Frustration among eleven commuting Pauli strings on four qubits

Each site has a spin ½ with Pauli matrices X, Y, Z, and a string is a product of these. Using the relations among its commuting terms, find the lowest eigenvalue E₀ of
  (a) H = −Y₁Y₂ − X₃X₄ − X₁Z₂X₃ + Z₁X₂X₃ + Z₁X₂X₄ + X₁Z₂X₄ − Y₁Y₃Z₄ − Y₁Z₃Y₄ − Y₂Z₃Y₄ − Y₂Y₃Z₄ − Z₁Z₂Y₃Y₄
  (b) H = −3Y₁Y₂ − 3X₃Z₄ + 2Z₁Z₂X₃ − X₁X₂X₃ − Z₁Z₂Z₄ − 2Y₁Y₃X₄ − 2Y₁Z₃Y₄ − 2Y₂Y₃X₄ − 3Y₂Z₃Y₄ + 3X₁Z₂Y₃Y₄ − 2X₁Z₂Z₃X₄
  (c) H = −2Y₁Y₂ − 2X₃Z₄ − 2X₁Z₂X₃ − Z₁X₂X₃ + 2Z₁X₂Z₄ − 2Y₁Y₃X₄ − 2Y₁Z₃Y₄ − Y₂Y₃X₄ − X₁X₂Z₃X₄ − 2X₁X₂Y₃Y₄ − Y₁Y₂X₃Z₄
  (d) H = 5Y₁Y₂ − 2Z₃Y₄ − 5Z₁Z₂Z₃ − 4X₁X₂Y₄ − 5Z₁Z₂Y₄ − 5Y₁X₃Z₄ + 3Y₁Y₃X₄ + 3Y₂Y₃X₄ − 3Y₂X₃Z₄ − 5Y₁Y₂Z₃Y₄ + 2Z₁X₂Y₃Z₄

(a) Give each string the sign that H favours: g₁ = Y₁Y₂, g₂ = X₃X₄, g₃ = X₁Z₂X₃, g₄ = −Z₁X₂X₃, g₅ = −Z₁X₂X₄, g₆ = −X₁Z₂X₄, g₇ = Y₁Y₃Z₄, g₈ = Y₁Z₃Y₄, g₉ = Y₂Z₃Y₄, g₁₀ = Y₂Y₃Z₄, g₁₁ = Z₁Z₂Y₃Y₄. With the projectors uₖ = (1 − gₖ)/2,
  H = −11 + 2u₁ + 2u₂ + 2u₃ + 2u₄ + 2u₅ + 2u₆ + 2u₇ + 2u₈ + 2u₉ + 2u₁₀ + 2u₁₁.

Where a product is −1, at least one factor is −1. Among the frustrated products are
  g₁g₃g₄ = (Z₁X₂X₃)(−Z₁X₂X₃) = −1, so u₁ + u₃ + u₄ ≥ 1
  g₅g₁₀g₁₁ = (−Z₁Z₂Y₃Y₄)(Z₁Z₂Y₃Y₄) = −1, so u₅ + u₁₀ + u₁₁ ≥ 1
With weights 2 and 2 they add up to 2u₁ + 2u₃ + 2u₄ + 2u₅ + 2u₁₀ + 2u₁₁ ≥ 4. No coefficient exceeds H's, so E₀ ≥ −11 + 4 = −7.

The strings g₁, g₂, g₃ and g₇ are independent, so some state has g₁ = g₂ = g₇ = 1, g₃ = −1. In it
  g₄ = −g₁g₃ = 1
  g₅ = −g₁g₂g₃ = 1
  g₆ = −g₂g₃ = 1
  g₈ = g₂g₇ = 1
  g₉ = g₁g₂g₇ = 1
  g₁₀ = g₁g₇ = 1
  g₁₁ = g₂g₃g₇ = −1
It pays for g₃ and g₁₁, and has energy −11 + 2 + 2 = −7. The bounds meet, so E₀ = −7.

(b) Let g₁ = Y₁Y₂, g₂ = X₃Z₄, g₃ = −Z₁Z₂X₃, g₄ = X₁X₂X₃, g₅ = Z₁Z₂Z₄, g₆ = Y₁Y₃X₄, g₇ = Y₁Z₃Y₄, g₈ = Y₂Y₃X₄, g₉ = Y₂Z₃Y₄, g₁₀ = −X₁Z₂Y₃Y₄, g₁₁ = X₁Z₂Z₃X₄. Then
  H = −24 + 6u₁ + 6u₂ + 4u₃ + 2u₄ + 2u₅ + 4u₆ + 4u₇ + 4u₈ + 6u₉ + 6u₁₀ + 4u₁₁.

Among the frustrated products are
  g₂g₆g₇ = (−Y₁Z₃Y₄)(Y₁Z₃Y₄) = −1, so u₂ + u₆ + u₇ ≥ 1
  g₂g₈g₉ = (−Y₂Z₃Y₄)(Y₂Z₃Y₄) = −1, so u₂ + u₈ + u₉ ≥ 1
  g₂g₁₀g₁₁ = (−X₁Z₂Z₃X₄)(X₁Z₂Z₃X₄) = −1, so u₂ + u₁₀ + u₁₁ ≥ 1
  g₃g₆g₁₁ = (−X₁Z₂Z₃X₄)(X₁Z₂Z₃X₄) = −1, so u₃ + u₆ + u₁₁ ≥ 1
  g₃g₇g₁₀ = (X₁Z₂Y₃Y₄)(−X₁Z₂Y₃Y₄) = −1, so u₃ + u₇ + u₁₀ ≥ 1
  g₄g₉g₁₀ = (X₁Z₂Y₃Y₄)(−X₁Z₂Y₃Y₄) = −1, so u₄ + u₉ + u₁₀ ≥ 1
  g₅g₆g₁₀ = (X₁Z₂Y₃Y₄)(−X₁Z₂Y₃Y₄) = −1, so u₅ + u₆ + u₁₀ ≥ 1
  g₅g₇g₁₁ = (−X₁Z₂Z₃X₄)(X₁Z₂Z₃X₄) = −1, so u₅ + u₇ + u₁₁ ≥ 1
With weights 1, 4, 1, 2, 2, 2, 1 and 1 they add up to 6u₂ + 4u₃ + 2u₄ + 2u₅ + 4u₆ + 4u₇ + 4u₈ + 6u₉ + 6u₁₀ + 4u₁₁ ≥ 14, so E₀ ≥ −24 + 14 = −10.

The strings g₁, g₂, g₃ and g₆ are independent, so some state has g₁ = g₆ = 1, g₂ = g₃ = −1. In it
  g₄ = g₁g₃ = −1
  g₅ = −g₂g₃ = −1
  g₇ = −g₂g₆ = 1
  g₈ = g₁g₆ = 1
  g₉ = −g₁g₂g₆ = 1
  g₁₀ = g₂g₃g₆ = 1
  g₁₁ = −g₃g₆ = 1
It pays for g₂, g₃, g₄ and g₅, and has energy −24 + 6 + 4 + 2 + 2 = −10. The bounds meet, so E₀ = −10.

(c) Let g₁ = Y₁Y₂, g₂ = X₃Z₄, g₃ = X₁Z₂X₃, g₄ = Z₁X₂X₃, g₅ = −Z₁X₂Z₄, g₆ = Y₁Y₃X₄, g₇ = Y₁Z₃Y₄, g₈ = Y₂Y₃X₄, g₉ = X₁X₂Z₃X₄, g₁₀ = X₁X₂Y₃Y₄, g₁₁ = Y₁Y₂X₃Z₄. Then
  H = −18 + 4u₁ + 4u₂ + 4u₃ + 2u₄ + 4u₅ + 4u₆ + 4u₇ + 2u₈ + 2u₉ + 4u₁₀ + 2u₁₁.

Among the frustrated products are
  g₂g₄g₅ = (Z₁X₂Z₄)(−Z₁X₂Z₄) = −1, so u₂ + u₄ + u₅ ≥ 1
  g₂g₆g₇ = (−Y₁Z₃Y₄)(Y₁Z₃Y₄) = −1, so u₂ + u₆ + u₇ ≥ 1
  g₃g₅g₁₁ = (−Y₁Y₂X₃Z₄)(Y₁Y₂X₃Z₄) = −1, so u₃ + u₅ + u₁₁ ≥ 1
  g₄g₇g₁₀ = (−X₁X₂Y₃Y₄)(X₁X₂Y₃Y₄) = −1, so u₄ + u₇ + u₁₀ ≥ 1
  g₅g₆g₁₀ = (−X₁X₂Y₃Y₄)(X₁X₂Y₃Y₄) = −1, so u₅ + u₆ + u₁₀ ≥ 1
With weights 1, 3, 2, 1 and 1 they add up to 4u₂ + 2u₃ + 2u₄ + 4u₅ + 4u₆ + 4u₇ + 2u₁₀ + 2u₁₁ ≥ 8, so E₀ ≥ −18 + 8 = −10.

The strings g₁, g₂, g₃ and g₆ are independent, so some state has g₁ = g₂ = g₃ = g₆ = 1. In it
  g₄ = g₁g₃ = 1
  g₅ = −g₁g₂g₃ = −1
  g₇ = −g₂g₆ = −1
  g₈ = g₁g₆ = 1
  g₉ = g₁g₃g₆ = 1
  g₁₀ = g₁g₂g₃g₆ = 1
  g₁₁ = g₁g₂ = 1
It pays for g₅ and g₇, and has energy −18 + 4 + 4 = −10. The bounds meet, so E₀ = −10.

(d) Let g₁ = −Y₁Y₂, g₂ = Z₃Y₄, g₃ = Z₁Z₂Z₃, g₄ = X₁X₂Y₄, g₅ = Z₁Z₂Y₄, g₆ = Y₁X₃Z₄, g₇ = −Y₁Y₃X₄, g₈ = −Y₂Y₃X₄, g₉ = Y₂X₃Z₄, g₁₀ = Y₁Y₂Z₃Y₄, g₁₁ = −Z₁X₂Y₃Z₄. Then
  H = −42 + 10u₁ + 4u₂ + 10u₃ + 8u₄ + 10u₅ + 10u₆ + 6u₇ + 6u₈ + 6u₉ + 10u₁₀ + 4u₁₁.

Among the frustrated products are
  g₁g₂g₁₀ = (−Y₁Y₂Z₃Y₄)(Y₁Y₂Z₃Y₄) = −1, so u₁ + u₂ + u₁₀ ≥ 1
  g₁g₆g₉ = (−Y₂X₃Z₄)(Y₂X₃Z₄) = −1, so u₁ + u₆ + u₉ ≥ 1
  g₁g₇g₈ = (Y₂Y₃X₄)(−Y₂Y₃X₄) = −1, so u₁ + u₇ + u₈ ≥ 1
  g₃g₄g₁₀ = (−Y₁Y₂Z₃Y₄)(Y₁Y₂Z₃Y₄) = −1, so u₃ + u₄ + u₁₀ ≥ 1
  g₅g₈g₁₁ = (Z₁X₂Y₃Z₄)(−Z₁X₂Y₃Z₄) = −1, so u₅ + u₈ + u₁₁ ≥ 1
With weights 2, 6, 2, 8 and 4 they add up to 10u₁ + 2u₂ + 8u₃ + 8u₄ + 4u₅ + 6u₆ + 2u₇ + 6u₈ + 6u₉ + 10u₁₀ + 4u₁₁ ≥ 22, so E₀ ≥ −42 + 22 = −20.

The strings g₁, g₂, g₃ and g₆ are independent, so some state has g₁ = g₂ = g₃ = g₆ = 1. In it
  g₄ = g₁g₂g₃ = 1
  g₅ = g₂g₃ = 1
  g₇ = g₂g₆ = 1
  g₈ = −g₁g₂g₆ = −1
  g₉ = −g₁g₆ = −1
  g₁₀ = −g₁g₂ = −1
  g₁₁ = g₁g₃g₆ = 1
It pays for g₈, g₉ and g₁₀, and has energy −42 + 6 + 6 + 10 = −20. The bounds meet, so E₀ = −20.